Error bounds on the double occupancy of C1 in [3]dendralene

[3]Dendralene, C₆H₈, is the planar all-trans zigzag CH₂–CH–C(CH₂)–CH–CH₂, numbered 1 to 5 in that order, with C6 on C3. Its chain bonds lie in the yz plane at ±30° to +y, with the even atoms towards +z, and all its angles are 120°. Its bonds, and their symmetric copies, are C1–C2 = 1.35, C2–C3 = 1.50, C3–C6 = 1.36 and C–H = 1.09 Å. Ĥ is the Coulomb Hamiltonian of 6 π electrons (38 more are frozen) in 6 orbitals: π₁² π₂² π₃² of Hartree–Fock (RHF) in cc-pVDZ, and the 3 virtual π combinations closest to the STO-3G space. Its rounded integrals define a finite-basis problem, not the continuum one. Energies are in mEh, with totals counted from E(RHF) = −231.798 Eh. The Fock levels are π₁ −464 (33% on C3), π₂ −372, π₃ −296 (36% on C6), π₄ 195 (34% on C6), π₅ 284 and π₆ 417 (35% on C3). Percentages are uncertified weights of orbitals on atoms and, below, of vectors in excitations i → a of the RHF determinant (only the largest are listed).

ψ is the lowest of 95 ¹A₁ states (in C₂v), and A is the double occupancy of C1, n↑n↓ in its atomic π orbital, averaged over its C₂v images. Operators are projected on these states. Atomic orbitals are the valence STO-3G functions, projected on the active orbitals and Löwdin-orthogonalized. Enclose ⟨A⟩ in ψ from the means E, a and standard deviations σ, Δ of Ĥ, A in trial states φ: the normalized Møller–Plesset wavefunctions through a given order. A sharp floor under the second level may be used. Bounds are rounded outwards. Widths are taken from the printed bounds; other table entries, intermediate steps and diagnostics use unrounded values.

As an exception, ratios quoted in the text come from the printed numbers. Bounds on sin θ are rounded up, and the worst-case cos θ down.

On the ¹A₁ states, verified factorizations give A₋ = 0 ≤ A ≤ A₊ = 1. The determinant's Δ² = 0.307² is 33% π₂ → π₅, 15% π₃ → π₄ and 7.6% π₁ → π₄, and its σ² = 240² is 16% π₁ π₃ → π₄ π₆, 11% π₁ π₂ → π₄ π₅ and 9.8% π₂ π₃ → π₅ π₆. The second ¹A₁ level (29% π₃² → π₄²), rounded down, is β = 253. A verified Cholesky factorization of Ĥ − β plus a rank-one term proves that only ψ lies below it (this step needs the whole matrix, and is not timed below).

Write ψ = φ cos θ + χ sin θ, with χ ⊥ φ. Any admixture of levels above β adds to the spread of φ's energy, so (Temple, Eckart) tan θ ≤ σ/(β − E), which for order 1 is 111.7/(253 + 61.6): at worst, sin θ = 0.3346 and cos θ = 0.9423. If B ⪰ 0 has mean b in φ, Cauchy–Schwarz gives ⟨B⟩ ≥ ⟨ψ|B|φ⟩²/b ≥ (b cos θ − Δ sin θ)²/b for a positive bracket (Weinhold). Here a = 0.202 and Δ = 0.2815. For B = A the bracket is 0.202×0.9423 − 0.2815×0.3346 = 0.096, so ⟨A⟩ ≥ 0.096²/0.202 ≈ 0.04. For B = 1 − A the bracket is 0.798×0.9423 − 0.2815×0.3346 = 0.658, so ⟨A⟩ ≤ 1 − 0.658²/0.798 ≈ 0.46.

The same steps for each trial state, with the milliseconds taken to find it, give:
φ | dimension | ms | E | σ | a | Δ | sin θ ≤ | lower | upper
RHF | 1 | <0.1 | 0.0 | 240 | 0.252 | 0.307 | 0.689 | A₋ | 0.86
order 1 | 31 | 0.1 | −61.6 | 112 | 0.202 | 0.282 | 0.335 | 0.04 | 0.46
order 2 | 89 | 0.2 | −75.0 | 60.2 | 0.180 | 0.269 | 0.181 | 0.09 | 0.30
order 3 | 95 | 0.2 | −78.5 | 33.9 | 0.169 | 0.263 | 0.102 | 0.11 | 0.23
order 4 | 95 | 0.3 | −79.5 | 18.9 | 0.164 | 0.260 | 0.0568 | 0.135 | 0.196
order 6 | 95 | 0.4 | −79.8 | 5.38 | 0.161 | 0.258 | 0.0162 | 0.152 | 0.170
order 8 | 95 | 0.5 | −79.8 | 1.39 | 0.1599 | 0.258 | 0.00417 | 0.1577 | 0.1621

The RHF value, 0.25203, is first excluded by order 3, and order 8 proves that correlation in this space lowers ⟨A⟩ by 0.0899 to 0.0944. The width at order 8 is 4.8% of 0.0922, the distance from RHF's 0.2520 to the uncertified true 0.1598.

Diagonalization (uncertified) gives E₀ = −79.83 and ⟨A⟩ = 0.15980, and locates the slack. For some of the trial states, the table compares the bound on sin θ that an exact E₀ would allow with the true value, and then shows what the error χ is made of and how much it changes ⟨A⟩:
φ | E − E₀ | Eckart's √((E − E₀)/(β − E₀)) | true sin θ | χ | unsigned cosine of χ and (A − a)φ | linear term, sin 2θ ⟨χ, Aφ⟩ | ⟨A⟩ − a
order 1 | 18 | 0.24 | 0.17 | 82% doubles | 0.45 | −0.041 | −0.042
order 2 | 4.8 | 0.13 | 0.085 | 67% doubles | 0.43 | −0.019 | −0.020
order 3 | 1.3 | 0.064 | 0.044 | 56% doubles | 0.40 | −0.0090 | −0.0092
order 4 | 0.37 | 0.034 | 0.022 | 47% doubles | 0.35 | −0.0041 | −0.0041
order 6 | 0.027 | 0.0091 | 0.0062 | 44% doubles | 0.23 | −0.00072 | −0.00072

At order 2, the bound on sin θ is 2.1 times the truth: it allows for an error only 333 above E₀, while the root-mean-square excitation is 711.

With order 8's sin θ ≤ 0.00417, the same quantity at some other places (* averaged over equivalent places) is bounded too:
place | range | RHF | a | Δ | lower | upper
C2* | [0, 1] | 0.2469 | 0.1624 | 0.260 | 0.1602 | 0.1646
C3 | [0, 1] | 0.2352 | 0.1596 | 0.366 | 0.1565 | 0.1628
C6 | [0, 1] | 0.2675 | 0.1690 | 0.375 | 0.1658 | 0.1721

This proves the order {C3, C1, C2} < C6.

Varying C3–C6, with new orbitals, order 8 gives:
C3–C6 | β − E | σ | sin θ ≤ | range | a | Δ | lower | upper
1.20 Å | 384 | 1.04 | 0.00271 | [0, 1] | 0.1641 | 0.260 | 0.1626 | 0.1655
1.36 Å | 333 | 1.39 | 0.00417 | [0, 1] | 0.1599 | 0.258 | 0.1577 | 0.1621
1.50 Å | 292 | 1.76 | 0.00601 | [0, 1] | 0.1561 | 0.255 | 0.1530 | 0.1593
1.60 Å | 270 | 2.04 | 0.00757 | [0, 1] | 0.1535 | 0.253 | 0.1496 | 0.1574